The dipole polarizability of a sextic sombrero well, in two dimensions

One particle moves in the 2D continuum with H = −½∇² + V and V = −4r² + 2r⁶. The positive function ψ = exp(−r⁴/2) solves Hψ = Eψ with E = 0, and so is the ground state. For W = r cos φ, bound α = 2⟨Wψ|(H − E)⁻¹|Wψ⟩/⟨ψ|ψ⟩ from both sides, using only averages in ψ. Bounds are rounded outwards. Widths are taken from the printed bounds; other table entries, intermediate steps and diagnostics use unrounded values.

As an exception, percentages come from the printed numbers.

The density ψ² has ⟨r²⟩ ≈ 0.564190 and ⟨r⁴⟩ ≈ 0.500000. With u = rψ′/ψ, ⟨u²⟩ ≈ 3.00000, ⟨u²r²⟩ ≈ 4.51352 and ⟨u²r⁴⟩ ≈ 7.50000, and by parts ⟨2urᵏ⟩ = −(k + 2)⟨rᵏ⟩. The angular factor Y = cos φ has mean square 1/2, and −r²∇²Y = Y.

For a trial response Fψ, the energy above E is ½⟨|∇F|²⟩, so Hylleraas's principle reads α ≥ ⟨4FW − |∇F|²⟩. With F = f(r)Y this is (1/2)⟨4fr − f′² − f²/r²⟩. The best multiple of r gives Kirkwood's α ≥ (1/2)×1.1284²/2.0000 ≈ 0.3183. Adding r³ gives the matrix [2.00000, 2.25676; 2.25676, 5.00000] and source v = (1.12838, 1.00000), so f = 0.6899 r − 0.1114 r³ and α ≥ (1/2)×0.667049 ≈ 0.33352.

From above, take any flow J that carries the induced charge, −∇·(ψ²J) = 2ψ²W. Then ⟨4FW − |∇F|²⟩ = ⟨|J|² − |J − ∇F|²⟩, so α ≤ ⟨|J|²⟩ (Thomson's principle), with no need for a gap. For J = aY r̂ + br∇Y, any a(r) fixes b = 2r² + ra′ + (1 + 2u)a, and α ≤ (1/2)⟨a² + b²⟩. A purely angular flow gives α ≤ 2⟨r⁴⟩ ≈ 1.000. For a = c, the bound is (1/2)[2.00000 − 2×3.38514c + Bc²], with B = 4×3.00000 − 2 ≈ 10.0000. At c ≈ 0.3385 it is α ≤ 0.4271. Two terms have B = [10.0000, 11.2838; 11.2838, 17.0000] and the source 3v, so a = 0.5553 − 0.1921 r² and α ≤ 0.34832.

With n terms on each side (powers 1, 3, 5, 7, … in f, and one lower in a):
n | ms | α ≥ | α ≤ | width/α
1 | 0.9 | 0.318 | 0.428 | 33%
2 | 1 | 0.333 | 0.349 | 4.8%
3 | 2 | 0.3345 | 0.3366 | 0.63%
4 | 3 | 0.33461 | 0.33489 | 0.084%
6 | 7 | 0.3346267 | 0.3346313 | 0.0014%
8 | 15 | 0.334626841 | 0.334626911 | 2.1×10⁻⁵%
12 | 31 | 0.3346268416 | 0.3346268417 | 3.0×10⁻⁸%

Before rounding, the width is exactly ⟨|J − ∇F|²⟩. The flow accounts for 85% of it at n = 1 and 90% at n = 2. Kirkwood's value, 0.318310, is 4.9% too low. Read backwards with the last row, Unsöld's α ≤ 2⟨W²⟩/Δ limits the gap Δ from E to this channel's spectrum to at most 1.687.